A massless particle in a potential that changes its power in one dimension: local-energy bounds for a nonlocal operator

In the continuum in one dimension (ħ = c = 1), H = |p| + V(r), where |p| = √(−∇²), r = |x| and V = 4(1 + r²)^(1/4). Bound the lowest level E for even parity and odd parity. Gaps are relative to the kinetic energy.

Bounds are rounded outwards (lower ones down, upper ones up). Gaps come from the printed numbers.

Dividing out x turns the odd sector into the radial problem in D = 3 dimensions, and the even one has D = 1. The kernel of |p| is negative off the diagonal, so Barta's inequality survives: E ≥ inf L, with L = V + (|p|ψ)/ψ, for any positive ψ. Take ψ = z^h Q(z), with z = a²/(a² + r²), h = (D + 1)/2 and a polynomial Q. Since z^h is the Poisson kernel, |p| acts on it by a derivative in a, and further derivatives give |p|z^(h+j) = z^h Tⱼ(z)/a, with T₀ = 2hz − 1 and Tⱼ₊₁ = Tⱼ + [Tⱼ/2 − (1 − z)(hTⱼ + zTⱼ′)]/(h + j). For each number of terms, a is chosen anew and linear programs choose Q, which is rounded to integers, and interval arithmetic proves each infimum. The tables show L at a few radii, the Ritz upper bound from the same functions, and the gap between the two bounds.

For even parity, D = 1, and the recursion starts with T₀ = −1 + 2z, T₁ = −1/2 − 2z + 4z², T₂ = −3/8 − 3z/4 − 3z² + 6z³ and T₃ = −5/16 − z/2 − z² − 4z³ + 8z⁴.
- a = 1.2 and Q = 1 give L = V + (−5 + 10z)/6 ≥ 4.816, tightest at r ≈ 0.49. This ψ has ⟨|p|⟩ = 5/12 and ⟨V⟩ ≈ 4.5804.
- a = 1.5 and Q = 1 + 2z give L = V + (−4 − 4z + 16z²)/(3Q) ≥ 4.861, tightest at r ≈ 0.70.
- a = 1.5 and Q = 1 + 53z − 14z² give L = V + (−89 − 374z + 1016z² − 336z³)/(6Q) ≥ 4.9041, tightest at r = 0.
- a = 2 and Q = 33 + 501z + 632z² + 1529z³ − 1767z⁴ + 820z⁵ give L ≥ 4.91115, tightest at r ≈ 0, 0.80 and 1.9.
- With four terms the search removed under 15% of the error, so no bound is listed.
terms | L(0.08) | L(0.25) | L(0.5) | L(1.2) | L(2.5) | lower | upper | gap | lower bound's time
1 | 4.832 | 4.825 | 4.816 | 4.999 | 6.042 | 4.816 | 4.9971 | 33% | 10 ms
2 | 4.888 | 4.882 | 4.868 | 4.926 | 5.705 | 4.861 | 4.9136 | 9.5% | 0.3 s
3 | 4.9045 | 4.9066 | 4.9094 | 4.9076 | 5.1039 | 4.9041 | 4.91144 | 1.3% | 0.3 s
6 | 4.91120 | 4.91136 | 4.91139 | 4.91164 | 4.91347 | 4.91115 | 4.911368 | 0.039% | 0.4 s
With up to eight terms Ritz reaches 4.911368, which leaves a gap of 0.039% of the kinetic energy, itself about 0.553.

For odd parity, D = 3, and the recursion starts with T₀ = −1 + 4z, T₁ = −1/4 − 2z + 6z², T₂ = −1/8 − z/2 − 3z² + 8z³ and T₃ = −5/64 − z/4 − 3z²/4 − 4z³ + 10z⁴.
- a = 1.5 and Q = 1 give L = V + (−2 + 8z)/3 ≥ 5.933, tightest at r ≈ 0.90. This ψ has ⟨|p|⟩ = 1 and ⟨V⟩ ≈ 5.1014.
- a = 1.2 and Q = 11 − 5z give L = V + (−65 + 360z − 200z²)/(8Q) ≥ 5.955, tightest at r ≈ 1.2.
- a = 2 and Q = 1 + 78z + 66z² give L = V + (−115 − 740z + 1080z² + 2112z³)/(8Q) ≥ 6.014, tightest at r ≈ 0 and 1.2.
- a = 1.5 and Q = 1 + 119z − 118z² + 39z³ give L = V + (−1219 − 11824z + 66480z² − 70400z³ + 24960z⁴)/(96Q) ≥ 6.02, tightest at r ≈ 0.56 and 1.3.
- a = 2 and Q = 49 − 209z + 4587z² − 4194z³ + 1668z⁴ − 51z⁵ give L ≥ 6.03255, tightest at r ≈ 0.91.
terms | L(0.2) | L(0.6) | L(1.2) | L(2.5) | L(6) | lower | upper | gap | lower bound's time
1 | 5.993 | 5.952 | 5.959 | 6.603 | 9.355 | 5.933 | 6.1014 | 14% | 10 ms
2 | 5.994 | 6.016 | 5.955 | 6.506 | 9.270 | 5.955 | 6.0601 | 8.8% | 0.2 s
3 | 6.017 | 6.023 | 6.015 | 6.221 | 7.539 | 6.014 | 6.0331 | 1.6% | 0.3 s
4 | 6.028 | 6.021 | 6.021 | 6.199 | 7.537 | 6.02 | 6.0330 | 1.1% | 0.4 s
6 | 6.03277 | 6.03286 | 6.03275 | 6.03459 | 6.305 | 6.03255 | 6.032812 | 0.022% | 0.5 s
With up to eight terms Ritz reaches 6.032812, which leaves a gap of 0.022% of the kinetic energy, itself about 1.20.

The step from even parity to odd parity is between 1.12118 and 1.12167.